Weighted clusters for the spin-1 Heisenberg model on a six-coordinated tetragonal net, J = (1, −0.3, 1)

Spins 1 sit on an infinite six-coordinated tetragonal net. Its 3D cell has four sites (A1 to A4), and A3(1,0,0) is A3 shifted by (1,0,0) cells. Each cell's twelve bonds form three symmetry classes:
class 1, J₁ = 1: A1–A3(1,0,0), A1–A3(1,0,−1), A2–A4(0,1,0), A2–A4(0,1,1) (making chains)
class 2, J₂ = −0.3: A1–A2(0,0,−1), A1–A4(0,0,1), A2–A3(0,0,−1), A3–A4(0,0,−1) (making chains)
class 3, J₃ = 1: A1–A2, A1–A4, A2–A3, A3–A4 (making squares)
H = Σ J Sᵢ·Sⱼ counts each bond once, with ħ = 1. Bound the ground-state energy per site, e.

Bounds are rounded outwards (lower ones down, upper ones up). Unless stated otherwise, gaps and percentages come from the printed numbers.

Let c₁, c₂, c₃ be the means of ⟨S·S⟩ over each class. Then e = c₁ − 0.3 c₂ + c₃. Adding angular momenta shows −c₂ ≥ −1 on a bond and 2c₁ + 2c₃ ≥ −5 on a four-arm star (A1, A2, A4, A3(1,0,0), A3(1,0,−1)). Multiplying by 0.3 and 0.5 and summing gives e ≥ −2.8000.

Any state bounds e from above. These repeat a unit along the given cell vectors, perhaps with commuting or disjoint gates on top, so that interval arithmetic can evaluate them on the infinite lattice.
optimized unit | repeated by | e ≤
eight unentangled spins | (1,1,0) (1,−1,−1) (0,0,1) | −1.7 + 10⁻⁶
eight spins with 24 commuting gates exp(−iθSᶻSᶻ), one a bond, in local axes | (1,1,0) (1,−1,−1) (0,0,1) | −2.0199
one 8-site cluster | (1,1,0) (1,−1,−1) (0,0,1) | −1.9065
two 8-site clusters joined by four 3-site and two 2-site gates | (1,1,0) (1,−1,0) (0,0,2) | −2.0205

For Anderson's cluster bound, spread one cell's total couplings, 4 for c₁, −1.2 for c₂ and 4 for c₃, over the matching terms in a cluster, to make an operator W. Averaged over its symmetry copies, ⟨W⟩ = 4e in the ground state, so e ≥ λ/4 for its lowest eigenvalue λ. The weights can be tuned, and other terms added with weights that cancel over equivalent places, since neither changes that average. These are five of 37 clusters tried with tuned weights, each the best trade-off of bound and simplicity in its size range, except IV, picked as a weaker contrast:
I, a square with one of its 15 neighbours: A1, A2, A1(0,0,1), A3(1,0,0), A4
II, a square with two of its 15 neighbours: A1, A2, A1(0,0,1), A3(1,0,0), A4(0,0,1), A2(0,0,1)
III, A1 with four of its six neighbours and three further sites: A1, A2, A4, A3, A3(1,0,0), A3(1,0,−1), A1(0,0,1), A1(0,0,−1)
IV, a square with four of its 15 neighbours: A1, A2, A1(0,0,1), A4(0,0,1), A4, A2(0,0,1), A2(0,−1,0), A4(0,1,1)
V, A1 with four of its six neighbours and five further sites: A1, A2, A4, A3, A3(1,0,0), A3(1,0,−1), A1(0,0,1), A1(0,0,−1), A2(1,0,0), A4(1,0,−1)

The table has certified lower bounds on e, with the number of free weights in brackets. The gap is from a row's best bound to the best trial state's energy, relative to that energy's magnitude, 2.0205.
cluster | sites | bonds by class | equal weights | tuned weights | added pair terms | added four-site terms | gap | seconds
I | 5 | 2+1+2 | −2.6431 | −2.5224 (2) | −2.5022 (4) | none free | 24% | <0.1
II | 6 | 2+2+3 | −2.5691 | −2.5213 (4) | −2.4641 (12) | −2.4628 (18) | 22% | 0.3
III | 8 | 4+2+4 | −2.6137 | −2.3657 (2) | −2.2737 (8) | none free | 13% | 0.9
IV | 8 | 4+2+4 | −2.7198 | −2.7091 (2) | −2.5654 (10) | −2.5644 (20) | 27% | 1
V | 10 | 4+4+6 | −2.5263 | −2.2979 (4) | −2.2428 (18) | not run | 11% | 26
On V, tuned weights close 45% of the gap from −2.5263 and added pair terms 11%. The 6 sites of II beat the 8 of IV by 0.1016.

Number the sites of V from 1 to 10. Each row's terms share its weight evenly.
for | terms | equal weight | mean in a ground state of that W | tuned weight
c₁ | 1–5, 1–6 | 2 | −0.611 | 3.25
c₁ | 5–7, 6–8 | 2 | −1.559 | 0.75
c₂ | 2–7, 3–8 | −0.6 | −0.112 | −0.71
c₂ | 5–10, 6–9 | −0.6 | 0.673 | −0.49
c₃ | 1–2, 1–3 | 4/3 | −1.361 | 3.3
c₃ | 2–4, 3–4 | 4/3 | −1.483 | 0
c₃ | 5–9, 6–10 | 4/3 | −1.228 | 0.7
Equal weights let c₁ be −1.559 on 5–7 but −0.611 on the equivalent 1–5. Tuning gives these two terms the weights 0.38 and 1.6, and both means become −1.021 in a mixture of the tuned W's lowest states. For total Sᶻ = 0, 1, 2, 3, 4, W's lowest levels are −9.1917, −9.1917, −9.1917, −9.1905, −9.1181, and no other sector goes below the least of them. With these rounded weights, interval Cholesky factorization proves W ≥ −9.1917, so e ≥ −2.2980. The table's −2.2979 comes from a separate certificate, with the weights tuned to seven decimals.

That optimum still tells apart operators that the lattice makes equivalent. Added terms equalize the sets (a), (b) and (c) in turn, each the best of up to four tried, using three of the 14 further free weights.
set | added terms | mean just before its turn | weight
(a) | S·S on 1–9, 1–10 | 0.522 | −1.08
(a) | S·S on 2–5, 3–6 | 0.663 | 1.08
(b) | S·S on 4–7, 4–8 | 0.170 | 0.18
(b) | S·S on 9–10 | −0.479 | −0.18
(c) | S·S on 2–6, 3–5 | 0.847 | 0.36
(c) | S·S on 7–9, 8–10 | 0.609 | −0.36
The seven earlier weights are now 3.81, 0.19, −0.1, −1.1, 3.62, 0.24, 0.14. With this rounding, W ≥ −9.0058, so e ≥ −2.2515, a gain of 0.0465. With unrounded weights, the three steps bring 55%, 22% and 23% of the gain. The table's −2.2428 comes from a separate certificate, with all 18 free weights tuned to seven decimals.

The best lower bound is the table's entry for V with added pair terms, whose certificate isn't printed. So −2.2428 ≤ e ≤ −2.0205, which is 0.3205 to 0.5428 below the unentangled state's −1.7. Diagonalizing 12 sites with periods (1,0,1) (1,0,−2) (0,1,2) gives an uncertified −2.1123.
uncertified mean | optimum of cluster V | best trial state | difference × coefficient in e
c₁ | −1.0201 | −1.1252 | −0.1051
c₂ | −0.0527 | −0.7528 | 0.2100
c₃ | −1.2384 | −1.1212 | 0.1172
The last column adds up to 0.2221, which differs from cluster V's gap of 0.2223 owing to rounding.

Retuning cluster III, without added terms, at other values of J₂ gives these bounds, beside its uncertified means:
J₂ | e ≥ | c₁ | c₂ | c₃
−0.9 | −2.7252 | −0.86 | 0.77 | −1.17
−0.7 | −2.5794 | −0.90 | 0.68 | −1.20
−0.5 | −2.4548 | −0.95 | 0.55 | −1.23
−0.1 | −2.3982 | −1.19 | −0.76 | −1.28
0.1 | −2.6309 | −1.26 | −1.36 | −1.24
0.5 | −3.2161 | −1.28 | −1.53 | −1.17
Used as a trial state at another J₂, the original ground state has energy e + (c₂)(J₂ + 0.3), which can't be below that row's bound. Since e ≤ −2.0205, J₂ = 0.5 gives c₂ ≥ (−3.2161 + 2.0205)/0.8 ≥ −1.495.